Choosing moments to bound the energy of a 12-site piece of the triangular lattice in the Hubbard model

The sites, with one orbital each, lie on a triangular grid:

 1   2
   3   4   5   6
     7       8   9
  10  11
    12

The 18 nearest-neighbour bonds are 1–2–3–4–5–6, 8–9, 10–11–12, 1–3, 2–4, 3–7, 4–7, 5–8, 6–8, 6–9, 7–10, 7–11 and 10–12. The Hamiltonian is H = −t Σ hᵢⱼ + Σ εᵢnᵢ + U Σ nᵢ↑nᵢ↓, where hᵢⱼ = Σσ (c†ᵢσ cⱼσ + h.c.) hops along a bond. Here t = 1 and U = 4, so energies are in units of t. The site energy εᵢ is −3 on site 5, and 0 elsewhere.

E₀ is the lowest energy of this finite lattice model with 12 electrons. Which of 11 families of constraints raise a lower bound on it most cheaply?

Bounds are rounded outwards (lower ones down, upper ones up). Unless stated otherwise, gaps and percentages come from the printed numbers.

The one-electron levels are −4.123, −3.075, −2.258, −1.391, −0.418, 0.435, 1 (three times), 1.164, 1.635 and 2.031, so 12 free electrons close a shell below a gap of 0.565, at a total of −21.66. With the interaction, the best determinant found, which breaks spin symmetry with |n↑ − n↓| up to 0.81, gives E₀ ≤ −10.172, and a Lanczos vector of spin 0 over 853,776 determinants gives E₀ ≤ −11.392. Their difference, 1.220, serves as the correlation energy.

A ground state makes the matrix ⟨A†B⟩ positive semidefinite for A, B in any list of operators, and has ⟨A†(Σnᵢ − 12)⟩ = 0, so the least ⟨H⟩ under these conditions is a lower bound. The first list has 1, cᵢσ, nᵢ, nᵢ↑nᵢ↓, cᵢ↑cᵢ↓, the spins Sᵢ and their adjoints. Averaging over spin rotations and the four permutations of the sites that preserve H leaves 347 unknown moments, and the bound is −18.859. No state has the optimal moments found. They make site 4 empty, single and double with probabilities p₀ = 0.000, p₁ = 1.000 and p₂ = 0.000, for which Cauchy–Schwarz limits √(⟨h₂₄⟩² + ⟨h₃₄⟩² + ⟨h₄₅⟩² + ⟨h₄₇⟩²) to √(8p₁)(√p₀ + √p₂) = 0.00, yet they have √(0.793² + 0.559² + 1.210² + 0.740²) = 1.72.

At site 2 the equations of motion are
  [c₂↑, H] = −c₁↑ − c₃↑ − c₄↑ + 4n₂↓c₂↑,
  [n₂↓c₂↑, H] = 4n₂↓c₂↑ − (n₂↓c₁↑ − S⁻₂c₁↓ + c†₁↓c₂↑c₂↓) − (n₂↓c₃↑ − S⁻₂c₃↓ + c†₃↓c₂↑c₂↓) − (n₂↓c₄↑ − S⁻₂c₄↓ + c†₄↓c₂↑c₂↓).
They suggest some of these 11 candidates, each taken together with adjoints, spin-rotated images and i ↔ j:
- Hubbard operators: nᵢ↓cᵢ↑ on the 12 sites
- bond hops: c†ᵢσ cⱼσ′ on the 18 bonds
- bond pairs: cᵢσ cⱼσ′ on the 18 bonds
- spin-dressed electrons: Sᶻᵢcⱼ↑ + S⁻ᵢcⱼ↓ on the 18 bonds
- pair-dressed holes: c†ⱼ↓cᵢ↑cᵢ↓ on the 18 bonds
- spin-dressed Hubbard operators: Sᶻᵢ(nⱼ↓ − ½)cⱼ↑ + S⁻ᵢ(nⱼ↑ − ½)cⱼ↓ on the 18 bonds
- distant spin dressings: Sᶻᵢcₖ↑ + S⁻ᵢcₖ↓ on the 14 pairs i, k two bonds apart
- distant charge dressings: nᵢcₖ↑ on the 14 pairs i, k two bonds apart
- two-site density matrices: ρ ⪰ 0 on the 18 bonds
- three-site density matrices: ρ ⪰ 0 on the 25 connected triples
- stationarity conditions: ⟨[H, A†B]⟩ = 0, true of any eigenstate, for A and B of the form cᵢ↑ or nᵢ↓cᵢ↑

Each round tries every candidate left. The table gives the share of the remaining gap that it closes, and in brackets the moments that it adds. Of those that close at least 2% and a third of the round's largest share, the best per added moment is kept. A row ends when its family is kept, and too large means over 3500 moments. We stop after six rounds. Figures for sets whose bounds aren't printed use unrounded values.

candidate | round 1 | round 2 | round 3 | round 4 | round 5 | round 6
Hubbard operators | 71% (139) | 64% (99)
bond hops | 72% (656) | 62% (630) | 25% (630) | 2% (557) | 3% (557) | too large
bond pairs | 41% (317) | 25% (291) | 3% (291) | 0% (261) | 0% (261) | 0.2% (188)
spin-dressed electrons | 0% (573) | 22% (533) | 61% (721)
pair-dressed holes | 34% (533) | 5% (507) | 11% (725) | 13% (1157) | too large | too large
spin-dressed Hubbard operators | 0% (625) | 5% (585) | 28% (721) | 26% (1119)
distant spin dressings | 0% (429) | 8% (429) | 10% (572) | 23% (996) | too large | too large
distant charge dressings | 4% (427) | 4% (427) | 2% (570) | 4% (1056) | too large | too large
two-site density matrices | 33% (40)
three-site density matrices | 65% (1329) | 48% (1289) | 37% (1256) | 14% (1032) | 23% (860)
stationarity conditions | 0% (182) | 1% (170) | 3% (136) | 1% (136) | 1% (136) | 4% (96)

round | added | moments | largest block | seconds for the kept set | E₀ ≥ | gap/correlation energy
1 | two-site density matrices | 387 | 20 | 0.2 | −16.415 | 412%
2 | Hubbard operators | 486 | 20 | 0.3 | −13.182 | 147%
3 | spin-dressed electrons | 1207 | 46 | 1.0 | −12.093 | 57%
4 | spin-dressed Hubbard operators | 2326 | 72 | 4.0 | −11.909 | 42%
5 | three-site density matrices | 3186 | 72 | 13 | −11.792 | 33%
6 | stationarity conditions | 3282 | 72 | 16 | −11.777 | 32%

The spin-dressed electrons work together with the two-site density matrices: they raise the bound by under 0.001 in round 1, but by 1.097 in round 2. Once the Hubbard operators are in, the gain from bond hops falls from 3.114 to 0.449. Leaving one family out of the final set multiplies its gap by 1.00 (two-site density matrices), 2.9 (Hubbard operators), 1.87 (spin-dressed electrons), 1.49 (spin-dressed Hubbard operators), 1.33 (three-site density matrices) and 1.04 (stationarity conditions).

Here are some uncertified moments of the optima found, beside the symmetry-averaged trial state's. Some spin correlations are left out.

moment | round 1 | round 2 | round 6 | trial state
⟨n₁⟩ | 1.000 | 1.023 | 0.982 | 0.963
⟨n₂⟩ | 0.983 | 0.970 | 0.936 | 0.917
⟨n₃⟩ | 0.969 | 0.939 | 0.877 | 0.823
⟨n₄⟩ | 0.949 | 0.904 | 0.929 | 0.886
⟨n₅⟩ | 1.246 | 1.478 | 1.608 | 1.665
⟨n₆⟩ | 0.952 | 0.913 | 0.934 | 1.062
⟨n₇⟩ | 0.988 | 0.968 | 0.973 | 0.932
⟨n₁↑n₁↓⟩ | 0.055 | 0.080 | 0.082 | 0.079
⟨n₂↑n₂↓⟩ | 0.046 | 0.077 | 0.086 | 0.085
⟨n₃↑n₃↓⟩ | 0.042 | 0.082 | 0.094 | 0.091
⟨n₄↑n₄↓⟩ | 0.029 | 0.077 | 0.111 | 0.110
⟨n₅↑n₅↓⟩ | 0.254 | 0.491 | 0.618 | 0.676
⟨n₆↑n₆↓⟩ | 0.039 | 0.066 | 0.086 | 0.114
⟨n₇↑n₇↓⟩ | 0.044 | 0.105 | 0.130 | 0.132
⟨h₁₂⟩ | 0.957 | 0.928 | 0.982 | 1.179
⟨h₁₃⟩ | 0.937 | 0.757 | 0.696 | 0.489
⟨h₂₃⟩ | 0.632 | 0.686 | 0.700 | 0.745
⟨h₂₄⟩ | 1.012 | 0.712 | 0.590 | 0.366
⟨h₃₄⟩ | 0.703 | 0.715 | 0.754 | 1.002
⟨h₃₇⟩ | 1.001 | 0.862 | 0.911 | 0.940
⟨h₄₅⟩ | 0.996 | 0.903 | 0.891 | 0.867
⟨S₁·S₂⟩ | – | – | −0.323 | −0.427
⟨S₁·S₃⟩ | – | – | −0.148 | −0.027
⟨S₂·S₃⟩ | – | – | −0.080 | −0.090
⟨S₂·S₄⟩ | – | – | −0.104 | −0.034
⟨S₃·S₄⟩ | – | – | −0.127 | −0.186
⟨S₃·S₇⟩ | – | – | −0.176 | −0.147

With the multipliers checked in interval arithmetic, the families kept give −11.777 ≤ E₀ ≤ −11.392. For other values of U, here is the bracket with the first list and Hubbard operators, and the share of it that one more family closes.

U | −8 | −2 | 1 | 2 | 8 | 16
E₀ ≤ | −58.902 | −29.231 | −18.437 | −15.606 | −7.516 | −5.411
E₀ ≥ | −60.256 | −29.781 | −18.778 | −16.698 | −10.088 | −7.156
bond hops | 15% | 32% | 39% | 34% | 30% | 27%
bond pairs | 0% | 0% | 3% | 9% | 10% | 9%
spin-dressed electrons | 18% | 50% | 81% | 70% | 74% | 83%
pair-dressed holes | 22% | 25% | 16% | 12% | 10% | 7%
spin-dressed Hubbard operators | 16% | 18% | 20% | 19% | 36% | 71%
distant spin dressings | 3% | 11% | 16% | 9% | 11% | 7%
distant charge dressings | 4% | 10% | 6% | 3% | 1% | 0.1%
two-site density matrices | 18% | 14% | 17% | 18% | 21% | 25%
three-site density matrices | 55% | 50% | 56% | 54% | 52% | 58%
stationarity conditions | 2% | 1% | 1% | 1% | 0.1% | 0%